Moment hierarchy for the spin-1/2 XYZ model on the ruby lattice with the diameters of its hexagons, J = (1, 1, 1), η = 0.8, Δ = 0.2

Spins 1/2 with Pauli matrices X, Y, Z sit on the infinite ruby lattice with the diameters of its hexagons. Its 2D cell has six sites (A1 to A6), and A3(0,1) is A3 shifted by (0,1) cells. Each cell's 15 bonds form three symmetry classes:
class 1, J₁ = 1: A1–A4, A1–A5, A2–A3, A2–A6, A3–A6, A4–A5 (making triangles)
class 2, J₂ = 1: A1–A2, A1–A3(0,1), A2–A4(−1,0), A3–A5(−1,0), A4–A6(0,1), A5–A6 (making hexagons)
class 3, J₃ = 1: A1–A6(−1,1), A2–A5(−1,1), A3–A4(−1,−1) (diameters, making dimers)
H = Σ J (XᵢXⱼ + η YᵢYⱼ + Δ ZᵢZⱼ) counts each bond once, with η = 0.8 and Δ = 0.2. Bound the ground-state energy per site, e.

Bounds and proved ranges are rounded outwards (lower ends down, upper ends up). Gaps and percentages come from the printed numbers.

Let x₁, x₂, x₃ be the means of ⟨XX⟩ over each class, y₁, y₂, y₃ those of ⟨YY⟩ over each class and z₁, z₂, z₃ those of ⟨ZZ⟩ over each class. Then e = x₁ + x₂ + 0.5 x₃ + 0.8 y₁ + 0.8 y₂ + 0.4 y₃ + 0.2 z₁ + 0.2 z₂ + 0.1 z₃. One bond splits into blocks with ZZ = −1 and 1, with levels −2, 1.6, 0, 0.4. Term by term, e ≥ −(5/2) × 2 = −5.0000.

Any state bounds e from above. These repeat a unit along the given cell vectors, perhaps with commuting or disjoint gates on top, so that interval arithmetic can evaluate them on the infinite lattice.
optimized unit | repeated by | e ≤
18 unentangled spins | (1,1) (1,−2) | −1.8444
18 spins with 45 commuting gates exp(−iθSᶻSᶻ), one a bond, in local axes | (1,1) (1,−2) | −2.0292
one 16-site and one 2-site cluster | (1,1) (1,−2) | −2.0105
one 16-site and one 2-site cluster joined by two 4-site and two 3-site gates | (1,1) (1,−2) | −2.0635

The matrix ⟨P†Q⟩ over any list of operators is positive semidefinite in every state. A ground state averaged over symmetries keeps its energy, so entries can be equated under translations and 12 point operations, and many vanish or coincide by spin symmetries and time reversal. Optimizing over the remaining entries, or moments, is a semidefinite program, whose dual certificate is verified in interval arithmetic. The list is centred on A1, with 1 included, and reach is the sum of an operator's sites' distances from the centre, in bonds. For example, with A1, A4, A2, A6(−1,1) as sites 0 to 3, the matrix's real part includes
P \ Q | X₀ | X₁ | X₂ | iZ₀Y₂ | iZ₀Y₃
X₀ | 1 | x₁ | x₂ | y₂ | y₃
X₁ | x₁ | 1 | ⟨X₁X₂⟩ | 0 | 0
X₂ | x₂ | ⟨X₁X₂⟩ | 1 | −z₂ | 0
iZ₀Y₂ | y₂ | 0 | −z₂ | 1 | ⟨Y₂Y₃⟩
iZ₀Y₃ | y₃ | 0 | 0 | ⟨Y₂Y₃⟩ | 1

rung | operators added (how many) | moments | e ≥ | relative gap to −2.0635 | seconds
1 | X, Y, Z to reach 1 (18); H's own bond strings to reach 1 (15) | 21 | −2.4734 | 20% | <0.1
2 | X, Y, Z to reach 2 (54); H's own bond strings to reach 2 (18) | 93 | −2.3817 | 15% | <0.1
3 | other Pauli strings on bonds to reach 2 (36) | 111 | −2.2715 | 10% | <0.1
4 | products of spins two steps apart to reach 2 (189) | 1152 | −2.2320 | 8.2% | 0.5
5 | three-spin products to reach 2 (270) | 1152 | −2.2105 | 7.1% | 0.7
6 | other Pauli strings on bonds to reach 4 (168); products of spins two steps apart to reach 3 (261) | 3732 | −2.1899 | 6.1% | 11
Three-spin products live on connected triples.

Starting from rung 5's −2.2105, each group of operators is either dropped or extended by one shell, and the extensions' gains were used to choose rung 6:
operators | e ≥ if dropped | next reach (how many) | moments | e ≥ if extended
X, Y, Z | −2.2105 | not run | – | –
H's own bond strings | −2.2105 | 3 (72) | 2139 | −2.2042
other Pauli strings on bonds | −2.2105 | 3 (144) | 2439 | −2.1940
products of spins two steps apart | −2.2384 | 3 (261) | 1785 | −2.2005
three-spin products | −2.2320 | not run | – | –
Dropping products of spins two steps apart costs most, 0.0279 or 19% of that rung's gap. Of the extensions that were run, that of other Pauli strings on bonds gains most, 0.0165 or 11% of that rung's gap. Adding other Pauli strings on bonds gained 0.1102 at first, but none of that is lost by dropping them now.

Rung 6 raises the −5.0000 found by hand to −2.1899, with a separate certificate that isn't printed. So −2.1899 ≤ e ≤ −2.0635, which is 0.2191 to 0.3455 below the unentangled state's −1.8444. Diagonalizing 12 sites with periods (1,0) (1,−2) gives an uncertified −2.0510, which the upper bound rules out for the infinite lattice. Minimizing and maximizing a mean under rung 5 and e ≤ −2.0635 bounds it too.
symmetry-averaged mean | rung 6, uncertified | best trial state | proved range
x₁ | −0.298 | −0.308 | −0.334 to −0.107
x₂ | −0.717 | −0.841 | −0.955 to −0.339
x₃ | −0.715 | −0.833 | not run
y₁ | −0.208 | −0.113 | not run
y₂ | −0.459 | −0.286 | not run
y₃ | −0.457 | −0.260 | not run
z₁ | −0.106 | −0.067 | not run
z₂ | −0.265 | −0.212 | not run
z₃ | −0.264 | −0.189 | −0.621 to 0.116
XX on A1–A6 (2 steps) | 0.276 | not run | −0.012 to 0.486
XX on A1–A3 (2 steps) | 0.275 | not run | −0.090 to 0.428
XX on A1–A6(1,0) (3 steps) | −0.632 | not run | ≤ 0.828
XX on A1–A4(0,−1) (3 steps) | −0.282 | not run | not run
XX on A1–A4(0,1) (4 steps) | 0.739 | not run | not run

At other values of Δ, rung 5 and a state with commuting gates, its repeating unit and angles chosen afresh for each row, give these bounds, beside some of the rung's uncertified means:
Δ | e ≥ | e ≤ | relative gap | z₁ | z₂ | z₃ | XX on A1–A6
−0.4 | −1.9708 | −1.8862 | 4.5% | −0.01 | −0.18 | −0.18 | 0.31
−0.2 | −2.0345 | −1.9204 | 5.9% | −0.05 | −0.21 | −0.21 | 0.30
0 | −2.1143 | −1.9653 | 7.6% | −0.09 | −0.24 | −0.24 | 0.29
0.4 | −2.3249 | −2.0947 | 11% | −0.15 | −0.32 | −0.31 | 0.26
0.6 | −2.4606 | −2.1752 | 13% | −0.18 | −0.37 | −0.37 | 0.25
1 | −2.8180 | −2.4533 | 15% | −0.26 | −0.54 | −0.54 | 0.19